Relaxation rate of a facilitated spin chain with additive rates

In equilibrium the sites of an infinite chain independently hold 0 or 1, with probabilities 1/3 and 2/3. Site i is redrawn at a rate equal to the number of the sets {i − 2}, {i − 1}, {i + 1} and {i + 2} that hold only 1's. Bound the generator's gap Δ.

All bounds are rounded outwards (lower ones down, upper ones up). The percentage width comes from the printed bounds, as does the percentage after “at least”, which is rounded down.

Minus the generator is H = Σhᵢ, where hᵢ = g(1 − average over site i), and the rate g depends on the context, which is written with a dot for that site. A site with 11 on its right is always mobile, so that string can spread to free any site, and only constants are invariant.

On 2 free sites (in parentheses) between fixed ones, the slowest blocks of H are
00(00,01,10,11)01 (and 1 more with this spectrum): [[2,−2,0,0], [−1,3,0,−2], [0,0,4,−4], [0,−1,−2,3]]/3, characteristic polynomial x(3x − 4)(3x² − 8x + 3), eigenvalues 0, (4 − √7)/3, 4/3, (4 + √7)/3
00(00,01,10,11)10 (and 2 more with this spectrum): [[4,−2,−2,0], [−1,5,0,−4], [−1,0,5,−4], [0,−2,−2,4]]/3, eigenvalues 0, 4/3, 5/3, 3
00(00,01,10,11)11 (and 3 more with this spectrum): [[6,−4,−2,0], [−2,6,0,−4], [−1,0,7,−6], [0,−2,−3,5]]/3, characteristic polynomial x(9x³ − 72x² + 179x − 138), eigenvalues 0, 1.55, 2.51, 3.94
00(01,10,11)00: [[2,0,−2], [0,2,−2], [−1,−1,2]]/3, eigenvalues 0, 2/3, 4/3
01(00,01,10,11)10 (and 2 more with this spectrum): [[8,−4,−4,0], [−2,8,0,−6], [−2,0,8,−6], [0,−3,−3,6]]/3, characteristic polynomial x(3x − 8)(3x² − 22x + 36), eigenvalues 0, (11 − √13)/3, 8/3, (11 + √13)/3

On 3 free sites, the slowest blocks of H are
00(000,001,010,011,100,101,110,111)01 (and 1 more with this spectrum): [[2,−2,0,0,0,0,0,0], [−1,5,0,−2,0,−2,0,0], [0,0,6,−4,0,0,−2,0], [0,−1,−2,7,0,0,0,−4], [0,0,0,0,6,−4,−2,0], [0,−1,0,0,−2,7,0,−4], [0,0,−1,0,−1,0,8,−6], [0,0,0,−2,0,−2,−3,7]]/3, characteristic polynomial x(3x − 5)(9x² − 39x + 34)(27x⁴ − 270x³ + 891x² − 1100x + 360), eigenvalues 0, 0.502, (13 − √33)/6, 5/3, 2.05, …
00(000,001,010,011,100,101,110,111)10 (and 2 more with this spectrum): [[4,−2,−2,0,0,0,0,0], [−1,7,0,−4,0,−2,0,0], [−1,0,7,−4,0,0,−2,0], [0,−2,−2,8,0,0,0,−4], [0,0,0,0,8,−4,−4,0], [0,−1,0,0,−2,9,0,−6], [0,0,−1,0,−2,0,9,−6], [0,0,0,−2,0,−3,−3,8]]/3, characteristic polynomial x(3x − 8)(9x² − 48x + 61)(27x⁴ − 324x³ + 1287x² − 1940x + 936), eigenvalues 0, 0.945, 1.75, (8 − √3)/3, 8/3, …

A short certificate, checked exactly, is M = 0.5{h₁,h₂} + 0.5{h₂,h₃} + {h₁,h₃} + ΣᵢΣ_P aᵢ(P) g(P) Pᵢ ≥ 0, where h = Σg(P) P, with one projector P for each context:
context | g | a₁, a₂, a₃ | g − Σa
00·01 | 1 | 0.75, −0.45, 0.41 | 0.29
00·10 | 1 | −0.2, 0.2, 0.71 | 0.29
00·11 | 2 | 0.75, 0.25, 0.71 | 0.29
01·00 | 1 | 0.65, 0.2, −0.14 | 0.29
01·01 | 2 | 2.4, −0.95, 0.26 | 0.29
01·10 | 2 | 0.25, 1.2, 0.26 | 0.29
01·11 | 3 | 0.4, 0.85, 1.46 | 0.29
10·00 | 1 | 0.4, −0.45, 0.76 | 0.29
10·01 | 2 | 1.25, −0.8, 1.26 | 0.29
10·10 | 2 | 0.2, −0.95, 2.46 | 0.29
10·11 | 3 | 0.8, −0.6, 2.51 | 0.29
11·00 | 2 | 0.7, 0.25, 0.76 | 0.29
11·01 | 3 | 2.4, −0.55, 0.86 | 0.29
11·10 | 3 | 1.4, 0.85, 0.46 | 0.29
11·11 | 4 | 1.2, 1.45, 1.06 | 0.29
The anticommutators have total weight 1 at each distance up to 2, as in H², and farther terms commute and have products ≥ 0. So the translates of M add up to at most H² − 0.29H, and Δ ≥ 0.29.

Upper bounds. A test function Σₓe^(ikx)uₓ gives Δ ≤ f/S, its Dirichlet form over its variance, per site. Below, [w] is 1 where the string w occurs and 0 elsewhere. For u = [000000] at k = 0, f sums probability × rate × |change|² over one direction of each move that contributes: 00000(1→0)01 4/6561 × 1/3 × 4; 00000(1→0)10 4/6561 × 1/3 × 1; 00000(1→0)11 8/6561 × 2/3 × 1; 10000(1→0)01 8/6561 × 1/3 × 1; 10(1→0)00000 4/6561 × 1/3 × 4; 10(1→0)00001 8/6561 × 1/3 × 1; 01(1→0)00000 4/6561 × 1/3 × 1; 11(1→0)00000 8/6561 × 2/3 × 1. S is the Fourier sum of the covariances at all distances, and both come from unrounded values. The best few distinct bounds from each length of string, with k the best multiple of π/2 or π/3 for each u:
u | mean | covariance at distance 0, 1, … | k | S | f | Δ ≤
[0] | 1/3 | 2/9 | 0 | 2/9 | 16/27 | 8/3
[00] | 1/9 | 8/81, 2/81 | 0 | 4/27 | 88/243 | 22/9
[01] | 2/9 | 14/81, −4/81 | π | 22/81 | 200/243 | 100/33
[000] | 1/27 | 26/729, 8/729, 2/729 | 0 | 46/729 | 88/729 | 44/23
[010] | 2/27 | 50/729, −4/729, 8/729 | π | 74/729 | 224/729 | 112/37
[0000] | 1/81 | 80/6561, 26/6561, 8/6561, 2/6561 | 0 | 152/6561 | 88/2187 | 33/19
[00000] | 1/243 | 242/59049, 80/59049, 26/59049, 8/59049, … | 0 | 158/19683 | 88/6561 | 132/79
[000000] | 1/729 | 0.00137, 0.000455, 80/531441, 26/531441, … | 0 | 1444/531441 | 88/19683 | 594/361
Optimizing u on 2, 3, 7, 9 sites (2, 4, 64, 256 parameters, 0.5 s) gives Δ ≤ 2.30, 1.76, 1.24, 1.16 at k = 0.

Lower bounds. Let εₘ be the least nonzero level of m consecutive terms with the worst fixed boundary. Terms more than 2 apart commute, so their products are ≥ 0, and ‖h‖ ≤ 4. Squaring the block and adding its translates, as Knabe did, then gives Δ ≥ (mεₘ − 2² × 4)/(m − 2), which no length below makes positive. More flexibly, a semidefinite program makes Σᵢⱼhᵢhⱼ/(m − |i − j|) − γΣhᵢ/m + Y⊗1 − 1⊗Y ≥ 0 on the block, where Y acts on the excited states of m − 1 terms, within each class of strings that they connect. Over all translates Y cancels and only distant products are missing, so H² ≥ γH and Δ ≥ γ.
m | largest matrix | εₘ ≥ | that boundary | unknowns in Y | γ | seconds
3 | 8 | 0.5017 | 00…01 | 93 | 0.349 | 0.08
4 | 16 | 0.4595 | 00…01 | 441 | 0.441 | 0.2
5 | 32 | 0.4464 | 00…01 | 1905 | 0.473 | 2
6 | 64 | 0.4364 | 00…01 | 7905 | 0.478 | 72
7 | 128 | 0.4310 | 00…01 | – | not run | 0.1
8 | 256 | 0.4276 | 00…01 | – | not run | 0.7

What mattered at m = 5. Each version of that inequality is limited by a worst block state (uncertified), whose products at distance 0, 1, … add up to about the best γ, in units of its energy. With Y = 0 it has 26, 12, 24, 12, 26% of its energy on successive terms (averaged over degenerate states), whereas Y forces equal shares.
version | % of its energy in the leading contexts | products by distance | γ
Y = 0 | 00·01: 37, 10·00: 37, 00·10: 9, 01·00: 9, the rest: 8 | 1.076, −0.195, −0.785, 0.020, 0.009 | 0.125
no products beyond distance 2 | 00·01: 27, 10·00: 27, 00·11: 14, 11·00: 14, the rest: 18 | 1.365, −0.044, −0.924 | 0.397
full | 00·01: 28, 10·00: 28, 00·11: 15, 11·00: 15, the rest: 14 | 1.334, −0.026, −0.868, 0.023, 0.011 | 0.473

So 0.478 ≤ Δ ≤ 1.16, a width of 59% of the upper bound. The level ε₈ ≤ 0.4277, with 24, 9, 12, 5, 5, 12, 9, 24% of its energy on successive terms (averaged over its degenerate states), lies at least 10% below Δ: the ends put it inside the bulk gap.